Weighted clusters for the spin-1/2 Heisenberg model on the tetragonal lattice, J = (1, 0.2)

Spins 1/2 sit on the infinite tetragonal lattice (square layers in a simple stack). Its 3D cell has one site (A), and A(1,0,0) is A shifted by (1,0,0) cells. Each cell's three bonds form two symmetry classes:
class 1, J₁ = 1: A–A(1,0,0), A–A(0,1,0) (in a layer, making sheets)
class 2, J₂ = 0.2: A–A(0,0,1) (between layers, making chains)
H = Σ J Sᵢ·Sⱼ counts each bond once, with ħ = 1. Bound the ground-state energy per site, e.

Bounds are rounded outwards (lower ones down, upper ones up), and a tiny safety margin can shift even round values. Gaps and percentages come from the printed numbers.

Let c₁, c₂ be the means of ⟨S·S⟩ over each class. Then e = 2c₁ + 0.2 c₂. Adding angular momenta shows 4c₁ ≥ −3/2 on a four-arm star (A, A(1,0,0), A(−1,0,0), A(0,1,0), A(0,−1,0)) and 4c₁ + 2c₂ ≥ −2 on a six-arm star (A, A(1,0,0), A(−1,0,0), A(0,1,0), A(0,−1,0), A(0,0,1), A(0,0,−1)). Multiplying by 0.4 and 0.1 and summing gives e ≥ −0.8000.

Any state bounds e from above. These repeat a unit along the given cell vectors, perhaps with commuting or disjoint gates on top, so that interval arithmetic can evaluate them on the infinite lattice.
optimized unit | repeated by | e ≤
two unentangled spins | (1,1,0) (1,0,1) (0,1,1) | −0.55 + 10⁻⁶
two spins with 6 commuting gates exp(−iθSᶻSᶻ), one a bond, in local axes | (1,1,0) (1,0,1) (0,1,1) | −0.6793
one 16-site cluster | (2,−1,−1) (1,2,1) (0,2,−2) | −0.6544
one 14-site cluster joined by two 4-site and one 3-site gate | (2,−1,1) (1,2,−1) (1,−1,−2) | −0.6891

For Anderson's cluster bound, spread one cell's total couplings, 2 for c₁ and 0.2 for c₂, over the matching terms in a cluster, to make an operator W. Averaged over its symmetry copies, ⟨W⟩ = e in the ground state, so e ≥ λ for its lowest eigenvalue λ. The weights can be tuned, and other terms added with weights that cancel over equivalent places, since neither changes that average. These are six of 44 clusters tried with tuned weights, each the best trade-off of bound and simplicity in its size range, except V, picked as a weaker contrast:
I, A with four of its six neighbours: A, A(0,0,1), A(0,0,−1), A(0,1,0), A(0,−1,0)
II, A with its six neighbours: A, A(0,0,1), A(0,0,−1), A(1,0,0), A(−1,0,0), A(0,1,0), A(0,−1,0)
III, a class-2 bond with nine of its ten neighbours: A, A(0,0,1), A(−1,0,0), A(−1,0,1), A(1,0,0), A(1,0,1), A(0,1,0), A(0,−1,0), A(0,1,1), A(0,−1,1), A(0,0,−1)
IV, a class-2 bond with its ten neighbours: A, A(0,0,1), A(0,0,−1), A(0,0,2), A(1,0,0), A(−1,0,0), A(0,1,0), A(0,−1,0), A(1,0,1), A(−1,0,1), A(0,1,1), A(0,−1,1)
V, A with its six neighbours and six further sites: A, A(0,0,1), A(0,0,−1), A(0,0,2), A(0,0,−2), A(1,0,0), A(−1,0,0), A(0,1,0), A(0,−1,0), A(1,1,0), A(1,−1,0), A(−1,1,0), A(−1,−1,0)
VI, A with its six neighbours and eight further sites: A, A(0,0,1), A(0,0,−1), A(1,0,0), A(−1,0,0), A(0,1,0), A(0,−1,0), A(1,0,1), A(1,0,−1), A(−1,0,1), A(−1,0,−1), A(0,1,1), A(0,1,−1), A(0,−1,1), A(0,−1,−1)

The table has certified lower bounds on e, with the number of free weights in brackets. The gap is from a row's best bound to the best trial state's energy, relative to that energy's magnitude, 0.6891.
cluster | sites | bonds by class | equal weights | tuned weights | added pair terms | added four-site terms | gap | seconds
I | 5 | 2+2 | −1.0205 | none free | none free | none free | 48% | <0.1
II | 7 | 4+2 | −0.7845 | none free | none free | none free | 14% | <0.1
III | 11 | 8+6 | −0.8074 | −0.7752 (3) | −0.7718 (7) | −0.7717 (56) | 12% | 1
IV | 12 | 8+7 | −0.8025 | −0.7746 (2) | −0.7718 (3) | −0.7717 (10) | 12% | 1
V | 13 | 12+4 | −0.8719 | −0.7776 (2) | −0.7677 (5) | −0.7671 (13) | 11% | 2
VI | 15 | 12+10 | −0.8019 | −0.7693 (2) | −0.7658 (6) | not run | 11% | 6
On VI, tuned weights close 29% of the gap from −0.8019 and added pair terms 3.1%.

Number the sites of III from 1 to 11. Each row's terms share its weight evenly.
for | terms | equal weight | mean in a ground state of that W | tuned weight
c₁ | 1–3, 1–5, 1–7, 1–8 | 1 | −0.372 | 1.39
c₁ | 2–4, 2–6, 2–9, 2–10 | 1 | −0.373 | 0.61
c₂ | 1–2 | 1/30 | −0.164 | 0.23
c₂ | 1–11 | 1/30 | −0.135 | 0.08
c₂ | 3–4, 5–6, 7–9, 8–10 | 2/15 | −0.392 | −0.11
Equal weights let c₂ be −0.392 on 3–4 but −0.135 on the equivalent 1–11. Tuning gives these two terms the weights −0.028 and 0.080, and both means become −0.204 in a mixture of the tuned W's lowest states. For total Sᶻ = 1/2, 3/2, 5/2, 7/2, 9/2, W's lowest levels are −0.7752, −0.7751, −0.7746, −0.7734, −0.4656, and no other sector goes below the least of them. With these rounded weights, interval Cholesky factorization proves W ≥ −0.7753, so e ≥ −0.7753. The table's −0.7752 comes from a separate certificate, with the weights tuned to seven decimals.

That optimum still tells apart operators that the lattice makes equivalent. Added terms equalize the set below, the best of up to four tried, using two of the four further free weights.
added terms | mean beforehand | weight
S·S on 1–4, 1–6, 1–9, 1–10 | 0.185 | −0.23
S·S on 2–3, 2–5, 2–7, 2–8 | 0.189 | 0.11
S·S on 3–11, 5–11, 7–11, 8–11 | 0.235 | 0.12
The five earlier weights are now 1.99, 0.01, 0.19, 0.18, −0.17. With this rounding, W ≥ −0.7719, so e ≥ −0.7719, a gain of 0.0034. The table's −0.7718 comes from a separate certificate, with all seven free weights tuned to seven decimals.

The best lower bound is the table's entry for VI with added pair terms, whose certificate isn't printed. So −0.7658 ≤ e ≤ −0.6891, which is 0.1391 to 0.2158 below the unentangled state's −0.55. Quantum Monte Carlo on 1000 sites at temperature 1/40 gives an uncertified −0.7007 ± 0.0001, 85% of the way from the lower bound to the upper.
uncertified mean | optimum of cluster VI | best trial state | difference × coefficient in e
c₁ | −0.3665 | −0.3273 | 0.0784
c₂ | −0.1639 | −0.1726 | −0.0017
The last column adds up to 0.0767, which is cluster VI's gap.

Retuning cluster IV, without added terms, at other values of J₂ gives these bounds, beside its uncertified means:
J₂ | e ≥ | c₁ | c₂
−0.4 | −0.7967 | −0.36 | 0.18
−0.2 | −0.7653 | −0.37 | 0.13
0 | −0.7501 | −0.38 | 0.00
0.4 | −0.8211 | −0.36 | −0.26
0.6 | −0.8757 | −0.35 | −0.29
1 | −1.0001 | −0.33 | −0.33
Used as a trial state at another J₂, the original ground state has energy e + (c₂)(J₂ − 0.2), which can't be below that row's bound. Since e ≤ −0.6891, J₂ = 1 gives c₂ ≥ (−1.0001 + 0.6891)/0.8 ≥ −0.389 and J₂ = −0.4 gives c₂ ≤ (−0.7967 + 0.6891)/(−0.6) ≤ 0.180.